Four electrons on a sphere around a monopole

Four electrons move on a continuous sphere of radius R = 1.5 bohr, pierced evenly by three flux quanta (all Landau levels, no Zeeman term). In units of R and ħ²/mR², and with kinetic momenta π, H = Σ½πᵢ² + ΣV over six pairs, with V = 1.5/r along the chord r. E is the lowest level with S = 1, L = 2.

Bounds are rounded outwards (lower ones down, upper ones up). Gaps come from the printed numbers.

Shells l = 3/2, 5/2, 7/2, 9/2, … have energies 0.75, 3.25, 6.75, 11.25, … This symmetry first occurs in the configuration (3/2)⁴, and has 1, 5, 9, 4, 8, 18, 2, … multiplets at kinetic energies 3, 5.5, 8, 9, 10.5, 11.5, 13, … So r ≤ 2 gives E ≥ 3 + 6 × 0.75 = 7.5.

In Legendre polynomials 1/r = ΣPₖ and r = 4/3 − (4/5)P₁ − (4/21)P₂ − (4/45)P₃ − … By exchange symmetry and angular momentum J, that state and the first of some other symmetries have these numbers of pairs.
pair | J | ⟨1/r⟩ = ⟨P₀⟩ + ⟨P₁⟩ + … | ⟨r⟩ | S = 1, L = 2 | S = 1, L = 1 | S = 1, L = 3 | S = 2, L = 0
(3/2)², antisymmetric | 0 | 1 − 3/5 + 1/5 − 1/35 = 4/7 | 16/9 | 1 | 1/2 | 1/2 | 1
(3/2)², antisymmetric | 2 | 1 − 3/25 − 3/25 − 1/175 = 132/175 | 2288/1575 | 3 | 7/2 | 7/2 | 5
(3/2)², symmetric | 1 | 1 − 11/25 + 1/25 + 3/175 = 108/175 | 176/105 | 3/5 | 13/10 | 3/10 | 0
(3/2)², symmetric | 3 | 1 + 9/25 + 1/25 + 1/1225 = 1716/1225 | 2288/2205 | 7/5 | 7/10 | 17/10 | 0
For S = 1, L = 2, first order is 3 + 1.5 × (0.5714 + 2.2629 + 0.3703 + 1.9611), so E ≤ 10.749. Bazley's V ≥ Π(ΠV⁻¹Π)⁻¹Π, with Π projecting on this configuration, puts 1/⟨r⟩ for ⟨1/r⟩, giving 3 + 1.5 × (0.5625 + 2.0651 + 0.3580 + 1.3492) ≈ 9.502, but the untouched levels start at 5.5, so only that much is proved.

Projecting V + c on all products under a kinetic cut leaves the others above cut − 6c. For example 1/(V + 1.9) ≈ 0.318 − 0.0916P₁ − 0.0519P₂ − 0.0332P₃ − … Against Rayleigh–Ritz there, relative to the Coulomb shift 7.19:
cut | multiplets | c | lower | upper | gap | time
8 | 6 | 0 | 8.000 | 10.400 | 33% | 40 ms
10.5 | 19 | 0 | 9.956 | 10.271 | 4.4% | 0.12 s
14 | 49 | 0.6 | 10.043 | 10.223 | 2.5% | 0.27 s
17.5 | 107 | 1.2 | 10.082 | 10.203 | 1.7% | 0.74 s
22 | 216 | 1.9 | 10.103 | 10.194 | 1.3% | 2.6 s
At the last cut c = 0 would give 10.076. Altogether 10.103 ≤ E ≤ 10.194. In the trial state's main configurations, the projected (and trial) state has weight 0.913 (0.888) in (3/2)⁴, 0.067 (0.085) in (3/2)³(5/2), 0.013 (0.016) in (3/2)²(5/2)², 0.003 (0.004) in (3/2)²(5/2)(7/2) and 0.002 (0.004) in (3/2)³(7/2), and its pairs average P₁ ≈ −0.178 (−0.182), P₂ ≈ −0.048 (−0.055) and P₃ ≈ −0.007 (−0.010).

The same method encloses those other symmetries' lowest levels.
symmetry | first in | first order | lowest level | against E
S = 1, L = 1 | (3/2)⁴ | 3 + 1.5 × (0.2857 + 2.6400 + 0.8023 + 0.9806) ≈ 10.063 | [9.687, 9.753] | 0.350 to 0.507 below
S = 1, L = 3 | (3/2)⁴ | 3 + 1.5 × (0.2857 + 2.6400 + 0.1851 + 2.3814) ≈ 11.238 | [10.38, 10.53] | 0.186 to 0.427 above
S = 2, L = 0 | (3/2)⁴ | 3 + 1.5 × (0.5714 + 3.7714) ≈ 9.514 | [9.432, 9.443] | 0.660 to 0.762 below